Weighted clusters for the spin-1/2 Heisenberg model in a field on the body-centred tetragonal lattice, J = (0.5, 1), h = 2.5

Spins 1/2 sit on the infinite body-centred tetragonal lattice (square layers, each over the squares' centres of the last). Its 3D cell has one site (A), and A(0,0,1) is A shifted by (0,0,1) cells. Each cell's six bonds form two symmetry classes:
class 1, J₁ = 0.5: A–A(0,0,1), A–A(1,−1,0) (in a layer, making sheets)
class 2, J₂ = 1: A–A(1,0,0), A–A(0,1,0), A–A(1,0,1), A–A(0,1,1) (between layers, making a connected net)
H = Σ J Sᵢ·Sⱼ − h Σ Sᶻᵢ counts each bond once, with h = 2.5 and ħ = 1. Bound the ground-state energy per site, e.

Bounds are rounded outwards (lower ones down, upper ones up), and a tiny safety margin can shift even round values. Unless stated otherwise, gaps and percentages come from the printed numbers.

Let c₁, c₂ be the means of ⟨S·S⟩ over each class and m that of ⟨Sᶻ⟩ over the sites. Then e = c₁ + 4c₂ − 2.5 m. Let each bond take the field 0.25 |J| from each end. One bond splits by its total Sᶻ, with levels −0.375, 0.125, 0, 0.25 in class 1; −0.75, 0.25, 0, 0.5 in class 2. Term by term, e ≥ −2 × 0.375 − 4 × 0.75 = −3.7500.

Any state bounds e from above. These repeat a unit along the given cell vectors, perhaps with commuting or disjoint gates on top, so that interval arithmetic can evaluate them on the infinite lattice.
optimized unit | repeated by | e ≤
two unentangled spins | (1,1,1) (1,−1,0) (0,0,1) | −0.9453
two spins with 12 commuting gates exp(−iθSᶻSᶻ), one a bond, in local axes | (1,1,1) (1,−1,0) (0,0,1) | −1.0678
one 4-site cluster | (1,1,2) (1,1,0) (1,−1,0) | −0.9829
one 4-site cluster joined by one 4-site gate | (1,1,2) (1,1,0) (1,−1,0) | −1.0187

For Anderson's cluster bound, spread one cell's total couplings, 1 for c₁, 4 for c₂ and −2.5 for m, over the matching terms in a cluster, to make an operator W. Averaged over its symmetry copies, ⟨W⟩ = e in the ground state, so e ≥ λ for its lowest eigenvalue λ. The weights can be tuned, and other terms added with weights that cancel over equivalent places, since neither changes that average. These are six of 50 clusters tried with tuned weights, each the best trade-off of bound and simplicity in its size range, except V, picked as a weaker contrast:
I, a triangle with two of its 22 neighbours: A, A(1,0,0), A(0,1,0), A(1,0,1), A(0,1,1)
II, a class-1 bond with five of its 18 neighbours: A, A(0,0,1), A(0,0,−1), A(−1,0,0), A(0,−1,0), A(1,0,1), A(0,1,1)
III, A with eight of its twelve neighbours: A, A(1,0,0), A(−1,0,0), A(0,1,0), A(0,−1,0), A(1,0,1), A(−1,0,−1), A(0,1,1), A(0,−1,−1)
IV, A with ten of its twelve neighbours: A, A(1,−1,0), A(−1,1,0), A(−1,0,0), A(0,−1,0), A(1,0,1), A(0,1,1), A(1,0,0), A(0,1,0), A(−1,0,−1), A(0,−1,−1)
V, a class-1 square with eight of its 26 neighbours: A, A(0,0,1), A(1,−1,1), A(1,−1,0), A(1,0,0), A(−1,0,0), A(0,1,1), A(0,−1,1), A(0,−1,−1), A(1,−2,0), A(1,0,2), A(2,−1,1)
VI, A with its twelve neighbours: A, A(0,0,1), A(0,0,−1), A(1,−1,0), A(−1,1,0), A(1,0,0), A(−1,0,0), A(0,1,0), A(0,−1,0), A(1,0,1), A(−1,0,−1), A(0,1,1), A(0,−1,−1)

The table has certified lower bounds on e, with the number of free weights in brackets. The gap is from a row's best bound to the best trial state's energy, relative to that energy's magnitude, 1.0678.
cluster | sites | bonds by class | equal weights | tuned weights | added pair terms | added three-site terms | gap | seconds
I | 5 | 4+4 | −2.0001 | −1.4344 (1) | none free | none free | 34% | 0.2
II | 7 | 4+8 | −1.8936 | −1.3725 (6) | −1.3511 (12) | −1.3419 (26) | 26% | 0.9
III | 9 | 8+8 | −1.9723 | −1.2051 (1) | none free | none free | 13% | 2
IV | 11 | 10+16 | −1.6975 | −1.1731 (5) | −1.1658 (13) | −1.1587 (46) | 8.5% | 12
V | 12 | 4+16 | −1.7104 | −1.4329 (1) | −1.3607 (3) | −1.3542 (7) | 27% | 6
VI | 13 | 12+24 | −1.4375 | −1.1693 (4) | −1.1601 (10) | not run | 8.6% | 7
On IV, tuned weights close 83% of the gap from −1.6975, added pair terms 1.2% and added three-site terms 1.1%. The 11 sites of IV beat the 12 of V by 0.1955.

Number the sites of IV from 1 to 11. Each row's terms share its weight evenly.
for | terms | equal weight | mean in a ground state of that W | tuned weight
c₁ | 1–2, 1–3 | 0.2 | 0.198 | 0.202
c₁ | 4–5, 6–7, 8–9, 10–11 | 0.4 | 0.199 | 0.145
c₁ | 4–10, 5–11, 6–8, 7–9 | 0.4 | 0.250 | 0.653
c₂ | 1–4, 1–5, 1–6, 1–7, 1–8, 1–9, 1–10, 1–11 | 2 | −0.299 | 3.793
c₂ | 2–5, 2–6, 2–8, 2–11, 3–4, 3–7, 3–9, 3–10 | 2 | −0.375 | 0.207
m | 1 | −5/22 | −0.357 | −1.293
m | 2, 3 | −5/11 | −0.281 | −0.075
m | 4, 5, 6, 7, 8, 9, 10, 11 | −20/11 | 0.427 | −1.132
Equal weights let m be −0.357 on site 1 but 0.427 on the equivalent site 4. Tuning gives these two terms the weights −1.3 and −0.14, and both means become 0.135 in a mixture of the tuned W's lowest states. For total Sᶻ = −5/2, −3/2, −1/2, 1/2, 3/2, W's lowest levels are −1.1352, −1.1651, −1.1733, −1.1731, −1.1730, and no other sector goes below the least of them. With these rounded weights, interval Cholesky factorization proves W ≥ −1.1733, so e ≥ −1.1733. The table's −1.1731 comes from a separate certificate, with the weights tuned to seven decimals.

That optimum still tells apart operators that the lattice makes equivalent. Added terms equalize the sets (a) and (b) in turn, each the best of up to four tried, using three of the eight further free weights.
set | added terms | mean just before its turn | weight
(a) | Sᶻ₁Sᶻ₂, Sᶻ₁Sᶻ₃ | 0.040 | 0.358
(a) | Sᶻ₄Sᶻ₅, Sᶻ₆Sᶻ₇, Sᶻ₈Sᶻ₉, Sᶻ₁₀Sᶻ₁₁ | 0.002 | −0.157
(a) | Sᶻ₆Sᶻ₈, Sᶻ₇Sᶻ₉, Sᶻ₄Sᶻ₁₀, Sᶻ₅Sᶻ₁₁ | 0.002 | −0.201
(b) | SˣSˣ + SʸSʸ on 1–4, 1–5, 1–6, 1–7, 1–8, 1–9, 1–10, 1–11 | −0.226 | 0.243
(b) | SˣSˣ + SʸSʸ on 2–5, 2–6, 2–8, 2–11, 3–4, 3–7, 3–9, 3–10 | −0.235 | −0.243
The eight earlier weights are now 0.173, 0.167, 0.66, 3.525, 0.475, −1.269, −0.178, −1.053. With this rounding, W ≥ −1.1668, so e ≥ −1.1668, a gain of 0.0065. With unrounded weights, the two steps bring 80% and 20% of the gain. The table's −1.1658 comes from a separate certificate, with all 13 free weights tuned to seven decimals.

The best lower bound is the table's entry for IV with added three-site terms, whose certificate isn't printed. So −1.1587 ≤ e ≤ −1.0678, which is 0.1225 to 0.2134 below the unentangled state's −0.9453. Diagonalizing 15 sites with periods (2,1,1) (2,−2,1) (1,−2,−2) gives an uncertified −0.8161, which the upper bound rules out for the infinite lattice.
uncertified mean | optimum of cluster IV | best trial state | difference × coefficient in e
c₁ | 0.2267 | 0.2327 | 0.0060
c₂ | −0.2611 | −0.2410 | 0.0804
m | 0.1363 | 0.1346 | 0.0043
The last column adds up to 0.0907, which differs from cluster IV's gap of 0.0909 owing to rounding.

Retuning cluster IV, without added terms, at other values of h gives these bounds, beside its uncertified means:
h | e ≥ | c₁ | c₂ | m
1 | −1.0285 | 0.23 | −0.30 | 0.06
1.5 | −1.0632 | 0.22 | −0.29 | 0.08
2 | −1.1114 | 0.22 | −0.28 | 0.11
3 | −1.2475 | 0.22 | −0.24 | 0.16
3.5 | −1.3358 | 0.22 | −0.22 | 0.19
4.5 | −1.5553 | 0.22 | −0.17 | 0.24
Used as a trial state at another h, the original ground state has energy e + (−m)(h − 2.5), which can't be below that row's bound. Since e ≤ −1.0678, h = 4.5 gives m ≤ (−1.5553 + 1.0678)/(−2) ≤ 0.244 and h = 1 gives m ≥ (−1.0285 + 1.0678)/1.5 ≥ 0.026.